A particle in a convex heptagon

The vertices are A(2, 0), B(7, 0), C(8, 6), D(5, 8), E(1, 8), F(0, 5) and G(0, 1). Bound the lowest eigenvalue λ of the continuum −∇² with hard walls.

Bounds are rounded outwards (lower ones down, upper ones up), and mean energies are rounded up. Gaps and errors come from the printed bounds.

Each side has a linear function d that vanishes on it, and a point's distance from it is d/|∇d|.

side | function | length | value at (4, 4) | length/distance
AB | d₁ = y | 5 | 4 | 5/4
BC | d₂ = y + 42 − 6x | √37 | 22 | 37/22
CD | d₃ = 34 − 2x − 3y | √13 | 14 | 13/14
DE | d₄ = 8 − y | 4 | 4 | 1
EF | d₅ = 3x + 5 − y | √10 | 13 | 10/13
FG | d₆ = x | 4 | 4 | 1
GA | d₇ = x + 2y − 2 | √5 | 10 | 1/2

The area is S = 55.5, the perimeter P = 28.087, and the last column adds up to Q = 7.1296. As d₂ + d₄ + 6d₆ = 50, the inradius is R ≤ 50/(√37 + 1 + 6) ≤ 3.822. With j = 2.4048255… the first zero of J₀, the classical inequalities for convex regions give:

name | inequality | bound
Hersch | λ ≥ (π/2R)² | 0.1689
Makai | λ ≥ (πP/4S)² | 0.1579
Faber–Krahn | λ ≥ πj²/S | 0.3273
Pólya–Szegő | λ ≤ j²Q/2S | 0.3715
Pólya | λ ≤ (πP/2S)² | 0.6320

Next, |∇ψ|² = (∂yψ)² + (∂xψ)². The longest chords in these directions are 8×(0, 1) (between D and (5, 0)) and (47/6)×(1, 0) (between F and (47/6, 5)). On a chord t×v, the squared derivative along v costs at least π²/t², so λ ≥ π²(1/64 + 36/2209) ≥ 0.3150.

Barta's bound is the infimum of −∇²φ/φ for a positive φ. With φ = d₁^0.7 d₂^0.9 d₃^0.3 d₄^0.7 d₅^0.3 d₆^0.7 d₇^0.3 that ratio is

0.21/d₁² + 3.33/d₂² + 2.73/d₃² + 0.21/d₄² + 2.1/d₅² + 0.21/d₆² + 1.05/d₇² − 1.26/(d₁d₂) + 1.26/(d₁d₃) + 0.98/(d₁d₄) + 0.42/(d₁d₅) − 0.84/(d₁d₇) − 4.86/(d₂d₃) + 1.26/(d₂d₄) + 10.26/(d₂d₅) + 7.56/(d₂d₆) + 2.16/(d₂d₇) − 1.26/(d₃d₄) + 0.54/(d₃d₅) + 0.84/(d₃d₆) + 1.44/(d₃d₇) − 0.42/(d₄d₅) + 0.84/(d₄d₇) − 1.26/(d₅d₆) − 0.18/(d₅d₇) − 0.42/(d₆d₇).

Exact Bernstein coefficients on 10 triangles show it to be at least 0.25. At (3.6, 3.8), where d = (3.8, 24.2, 15.4, 4.2, 12, 3.6, 9.2), it is 0.2511. This bound is below Faber–Krahn's.

Crouzeix–Raviart elements prove λ₂ ≥ 0.826, so Temple's bound is mean − variance/(0.826 − mean). The trial states are d₁d₂d₃d₄d₅d₆d₇ times a polynomial. The mean energy and variance below belong to the polynomial that is best for Temple, and Rayleigh's upper bound has its own.

degree | terms | mean | variance | Temple | Rayleigh | gap/Rayleigh | time
0 | 1 | 0.3997 | 0.07231 | 0.2300 | 0.3997 | 42% | 9 ms
1 | 3 | 0.38771 | 0.06694 | 0.2349 | 0.3698 | 36% | 10 ms
2 | 6 | 0.4156 | 0.066035 | 0.2546 | 0.3525 | 28% | 10 ms
4 | 15 | 0.4286 | 0.0578 | 0.2831 | 0.3443 | 18% | 20 ms
6 | 28 | 0.4271 | 0.0526 | 0.2952 | 0.3418 | 14% | 40 ms
8 | 45 | 0.4228 | 0.04883 | 0.3016 | 0.34093 | 12% | 60 ms

Lehmann–Goerisch with 1041 quintic finite-element functions gives 0.3402183 ≤ λ ≤ 0.3402185. Measured from the latter, Temple's error at degree 8 is about 54 times Rayleigh's. At F, with 161.6°, ψ grows as r^1.11, but these polynomials as r².